21 free fermions in an undecomino

· · · A B ·
· C D E F G
H I J K · ·

A to K are unit squares. Spinless fermions fill the lowest 21 levels λₙ of the continuum −∇² in their union, which has hard walls. Bound each level and the total energy. Which level is sin πx sin πy?

Bounds are rounded outwards (lower ones down, upper ones up). Gaps and percentages come from the printed bounds.

With area 11, the Li–Yau bound on the sum is 2π×21²/11 ≥ 251.8. Cutting the region into rectangles, and freeing each side that isn't entirely wall, lowers every level. A rectangle's levels are π² times the sum of (half-waves/length)² along x and y:

piece | size | hard on | levels/π²
AB | 2×1 | left, right, top | (1/2)² + (1/2)² = 1/2; 1 + (1/2)² = 5/4; (1/2)² + (3/2)² = 5/2; (3/2)² + (1/2)² = 5/2; too high: 1 + (3/2)² = 13/4
CDIJ | 2×2 | bottom, top | 0 + (1/2)² = 1/4; (1/2)² + (1/2)² = 1/2; 0 + 1 = 1; (1/2)² + 1 = 5/4; 1 + (1/2)² = 5/4; 1 + 1 = 2; 0 + (3/2)² = 9/4; (1/2)² + (3/2)² = 5/2; (3/2)² + (1/2)² = 5/2; too high: 1 + (3/2)² = 13/4
EK | 1×2 | bottom | 0 + (1/4)² = 1/16; 0 + (3/4)² = 9/16; 1 + (1/4)² = 17/16; 0 + (5/4)² = 25/16; 1 + (3/4)² = 25/16; too high: 1 + (5/4)² = 41/16
FG | 2×1 | right, bottom | (1/4)² + (1/2)² = 5/16; (3/4)² + (1/2)² = 13/16; (5/4)² + (1/2)² = 29/16; (1/4)² + (3/2)² = 37/16; too high: (3/4)² + (3/2)² = 45/16
H | 1×1 | left, bottom, top | (1/2)² + 1 = 5/4; too high: (3/2)² + 1 = 13/4

Hard partitions raise every level:

piece | size | levels/π²
AB, FG | 2×1 | (1/2)² + 1 = 5/4; 1 + 1 = 2; (3/2)² + 1 = 13/4; too high: (1/2)² + 2² = 17/4
CDEIJK | 3×2 | (1/3)² + (1/2)² = 13/36; (2/3)² + (1/2)² = 25/36; (1/3)² + 1 = 10/9; 1 + (1/2)² = 5/4; (2/3)² + 1 = 13/9; 1 + 1 = 2; (4/3)² + (1/2)² = 73/36; (1/3)² + (3/2)² = 85/36; (2/3)² + (3/2)² = 97/36; (4/3)² + 1 = 25/9; (5/3)² + (1/2)² = 109/36; 1 + (3/2)² = 13/4; (5/3)² + 1 = 34/9; (4/3)² + (3/2)² = 145/36; too high: (1/3)² + 2² = 37/9
H | 1×1 | 1 + 1 = 2; too high: 1 + 2² = 5

Crouzeix–Raviart levels μₙ on triangles of diameter at most h give 1/λₙ ≤ 1/μₙ + (0.1893h)² (Liu). This proves λ₂₃ ≥ 36.3, which lets the Lehmann–Goerisch method turn 22 piecewise polynomial Ritz functions into lower bounds. Level by level, there are four lower bounds and two upper ones:

n | ≥ cut | ≥ enclosing 6×3 box | ≥ Liu | ≥ Lehmann | ≤ Ritz | ≤ partitioned
1 | 0.61 | 1.37 | 3.11 | 3.13136 | 3.13138 | 3.57
2 | 2.46 | 2.19 | 4.45 | 4.47915 | 4.47917 | 6.86
3 | 3.08 | 3.56 | 6.61 | 6.64519 | 6.64521 | 10.97
4 | 4.93 | 4.66 | 9.83 | 9.91785 | 9.91789 | 12.34
5 | 4.93 | 5.48 | 10.28 | 10.36417 | 10.36420 | 12.34
6 | 5.55 | 5.48 | 10.79 | 10.85458 | 10.85460 | 12.34
7 | 8.01 | 6.85 | 13.18 | 13.26072 | 13.26074 | 14.26
8 | 9.86 | 7.95 | 13.46 | 13.55900 | 13.55903 | 19.74
9 | 10.48 | 8.77 | 14.83 | 14.93448 | 14.93450 | 19.74
10 | 12.33 | 10.14 | 16.49 | 16.59896 | 16.59898 | 19.74
11 | 12.33 | 10.96 | 19.21 | 19.41752 | 19.41758 | 19.74
12 | 12.33 | 10.96 | 19.60 | 19.73920 | 19.73921 | 20.02
13 | 12.33 | 11.24 | 21.58 | 21.81669 | 21.81675 | 23.31
14 | 15.42 | 12.33 | 21.79 | 22.04137 | 22.04148 | 26.60
15 | 15.42 | 14.25 | 23.75 | 24.02328 | 24.02336 | 27.42
16 | 17.88 | 14.25 | 25.54 | 25.82733 | 25.82756 | 29.89
17 | 19.73 | 14.53 | 26.35 | 26.67788 | 26.67811 | 32.08
18 | 22.20 | 16.72 | 28.13 | 28.49028 | 28.49079 | 32.08
19 | 22.82 | 17.82 | 28.79 | 29.12092 | 29.12153 | 32.08
20 | 24.67 | 17.82 | 29.82 | 30.18938 | 30.19030 | 37.29
21 | 24.67 | 18.64 | 31.32 | 31.74494 | 31.74629 | 39.76

Below, bracketing sums the cut and partitioned columns, and the finer Liu row and the last row sum theirs. The other rows are separate runs. Rows with a polynomial degree use Lehmann–Goerisch and Ritz, on meshes that are plain or graded towards the re-entrant corners. Liu's totals are compared with the last upper bound.

method | size | total ≥ | total ≤ | gap/upper | time
bracketing | 5 and 4 pieces | 262 | 453 | 42% | –
Liu, h = 0.35 | 492 edges | 332.9 | – | 13% | 90 ms
Liu, h = 0.088 | 8304 edges | 378.9 | – | 1.0% | 1.8 s
degree 2 | 141 functions | no bound, as Ritz value 22 is 37.06 | 402.5 | – | 10 ms
degree 3 | 343 functions | 377.8 | 384.2 | 1.7% | 60 ms
degree 3, graded | 751 functions | 380.3 | 383.6 | 0.86% | 0.1 s
degree 5, graded | 3331 functions | 382.8342 | 382.8387 | 0.0012% | 0.4 s

The function sin πx sin πy vanishes on every grid line, so 2π² = 19.739… is an exact level. Only the enclosure of λ₁₂ contains it, so it is that level, and simple. It has 11 nodal domains, where Courant's theorem allows 12.